Sturmian bounds for BeHeH₄⁹⁺ as a piece of the face-centred cubic lattice

Nuclei 1–6, of charges 4, 1, 1, 1, 2, 1, are fixed at (0,0,0), (0,1,1), (1,0,1), (1,1,0), (1,2,1) and (2,1,1), in units of 0.6/√2. An electron in ℝ³, at distances r₁, …, r₆ from them, has H = −½Δ − 4/r₁ − 1/r₂ − 1/r₃ − 1/r₄ − 2/r₅ − 1/r₆ in atomic units. We enclose its ground energy E.

Bounds are rounded outwards (lower ones down, upper ones up), and the ratios Mv/v up for E's lower bound and down for its upper one. Gaps and percentages of −E come from the printed bounds.

The point group is C₁, and no two sites are equivalent. The table gives the distances Rᵢⱼ, the potential of the other charges Zⱼ, and ⟨H⟩ (rounded up) in each nucleus's own 1s orbital. Distances, overlaps and matrices are shown rounded, but used unrounded.
site | to 1 | to 2 | to 3 | to 4 | to 5 | to 6 | Σ Zⱼ/Rᵢⱼ | 1s energy
1 | 0 | 0.6 | 0.6 | 0.6 | 1.04 | 1.04 | 7.89 | −15.7
2 | 0.6 | 0 | 0.6 | 0.6 | 0.6 | 0.849 | 14.5 | −8.18
3 | 0.6 | 0.6 | 0 | 0.6 | 0.849 | 0.6 | 14.0 | −8.10
4 | 0.6 | 0.6 | 0.6 | 0 | 0.6 | 0.6 | 15.0 | −8.27
5 | 1.04 | 0.6 | 0.849 | 0.6 | 0 | 0.6 | 10.0 | −10.7
6 | 1.04 | 0.849 | 0.6 | 0.6 | 0.6 | 0 | 11.7 | −7.60
Site 1 gives E ≤ −15.7, and merging all 10 units of charge gives E ≥ −50.

In the inner product of −½Δ + k²/2, k/rᵢ = Σₙ Pᵢₙ/n, where Pᵢₙ projects on the n² Sturmians of shell n about site i (hydrogen orbitals, all with exponent k). So H ≥ −k²/2 exactly when K = Σ ZᵢPᵢₙ/n is at most k (Birman–Schwinger). Past shell N, replacing 1/n by 1/(N+1) raises K and gives a lower bound on E, while replacing it by 0 gives an upper bound. As Σₙ Pᵢₙ = 1, either leaves a finite matrix.

For N = 1, K ≤ 5 + ½Σ ZᵢPᵢ₁, and that sum's nonzero eigenvalues are those of Mᵢⱼ = S(Rᵢⱼ)Zⱼ, with the overlap S(R) = (1+kR)e^(−kR). For a positive v, the top one lies between the least and greatest (Mv)ᵢ/vᵢ (Collatz–Wielandt). At k = 7.1, S(0.6) = 0.074, S(0.849) = 0.017 and S(1.04) = 0.0052. Here are M and a v:
M | 1 | 2 | 3 | 4 | 5 | 6 | v | Mv/v
1 | 4 | 0.074 | 0.074 | 0.074 | 0.010 | 0.005 | 2 | 4.120
2 | 0.297 | 1 | 0.074 | 0.074 | 0.149 | 0.017 | 1 | 1.909
3 | 0.297 | 0.074 | 1 | 0.074 | 0.034 | 0.074 | 1 | 1.852
4 | 0.297 | 0.074 | 0.074 | 1 | 0.149 | 0.074 | 1 | 1.966
5 | 0.021 | 0.074 | 0.017 | 0.074 | 2 | 0.074 | 1 | 2.282
6 | 0.021 | 0.017 | 0.074 | 0.074 | 0.149 | 1 | 1 | 1.356
So K ≤ 5 + 4.120/2 ≤ 7.1, and E ≥ −25.205.
For the upper bound, K ≥ Σ ZᵢPᵢ₁. At k = 4.3, S(0.6) = 0.271, S(0.849) = 0.121 and S(1.04) = 0.063. Here are M and a v:
M | 1 | 2 | 3 | 4 | 5 | 6 | v | Mv/v
1 | 4 | 0.271 | 0.271 | 0.271 | 0.125 | 0.063 | 5 | 4.350
2 | 1.085 | 1 | 0.271 | 0.271 | 0.543 | 0.121 | 2 | 4.526
3 | 1.085 | 0.271 | 1 | 0.271 | 0.242 | 0.271 | 2 | 4.376
4 | 1.085 | 0.271 | 0.271 | 1 | 0.543 | 0.271 | 2 | 4.526
5 | 0.251 | 0.271 | 0.121 | 0.271 | 2 | 0.271 | 1 | 4.580
6 | 0.251 | 0.121 | 0.271 | 0.271 | 0.543 | 1 | 0 | –
So K reaches 4.350 ≥ 4.3, and E ≤ −9.245.

More shells, with k tuned, give these bounds in interval arithmetic.
N | functions | tail 10/(N+1) | lower | upper | gap/(−E) | time
1 | 6 | 5 | −24.6 | −9.5 | 93% | 60 ms
2 | 30 | 10/3 | −18.9 | −12.8 | 37% | 40 ms
3 | 84 | 5/2 | −17.3 | −15.0 | 14% | 60 ms
4 | 180 | 2 | −16.9 | −15.7 | 7.4% | 90 ms
6 | 546 | 10/7 | −16.56 | −16.18 | 2.3% | 0.5 s
8 | 1224 | 10/9 | −16.48 | −16.30 | 1.1% | 2.5 s
9 | 1710 | 1 | −16.47 | −16.32 | 0.92% | 5.5 s
From N = 6 to 9 the gap falls like N^−2.3. The upper bound passes site 1's −15.7 by N = 6. An uncertified Ritz calculation in 321 Gaussians gives −16.41.

A cut only misprices the weight beyond it. Here, uncertified, are the N = 9 trial state's weights ⟨Pᵢₙ⟩ in percent, the Gaussians' ⟨1/rᵢ⟩ = −∂E/∂Zᵢ, and the same derivative of the N = 2 lower bound.
site | n=1 | 2 | 3 | 4 | 5 | 6 | n>6 | ⟨1/rᵢ⟩ | at N=2
1 | 75.5 | 18.7 | 4.8 | 0.7 | 0.1 | 0.1 | 0.1 | 3.66 | 5.42
2 | 14.3 | 38.7 | 30.2 | 6.7 | 3.6 | 1.6 | 4.9 | 1.92 | 2.18
3 | 13.0 | 38.5 | 31.7 | 6.5 | 3.8 | 1.6 | 4.9 | 1.89 | 2.17
4 | 15.7 | 38.7 | 28.8 | 6.9 | 3.5 | 1.6 | 4.8 | 1.96 | 2.18
5 | 2.9 | 11.4 | 25.5 | 27.2 | 13.1 | 5.8 | 14.1 | 1.18 | 1.88
6 | 1.9 | 11.2 | 26.3 | 27.4 | 13.2 | 5.9 | 14.1 | 1.15 | 1.87
So ⟨−½Δ⟩ ≈ −16.41 + 4×3.66 + 1.92 + 1.89 + 1.96 + 2×1.18 + 1.15 ≈ 7.5. Cutting only some sites from 6 shells to 2 drops the lower bound from −16.56 to −17.41 for {5} (5.2% of −E), −16.95 for {6} (2.4%), −16.69 for {2} (0.80%), −16.69 for {3} (0.80%), −16.69 for {4} (0.80%) and −16.58 for {1} (0.12%).

Taking one nucleus away, with the others fixed, releases its repulsion less the rise in E:
removed | N | new E | repulsion lost | net energy released
1 | 10 | [−8.3076, −8.3006] | [31.54, 31.55] | [23.37, 23.54]
2 | 8 | [−14.64, −14.45] | [14.51, 14.52] | [12.49, 12.84]
3 | 8 | [−14.67, −14.48] | [14.02, 14.03] | [12.03, 12.38]
4 | 8 | [−14.61, −14.42] | 15 | [12.95, 13.29]
5 | 10 | [−14.211, −14.142] | [20.05, 20.06] | [17.72, 17.96]
6 | 10 | [−15.320, −15.232] | [11.69, 11.70] | [10.45, 10.70]
Losing nucleus 1 provably releases most among these.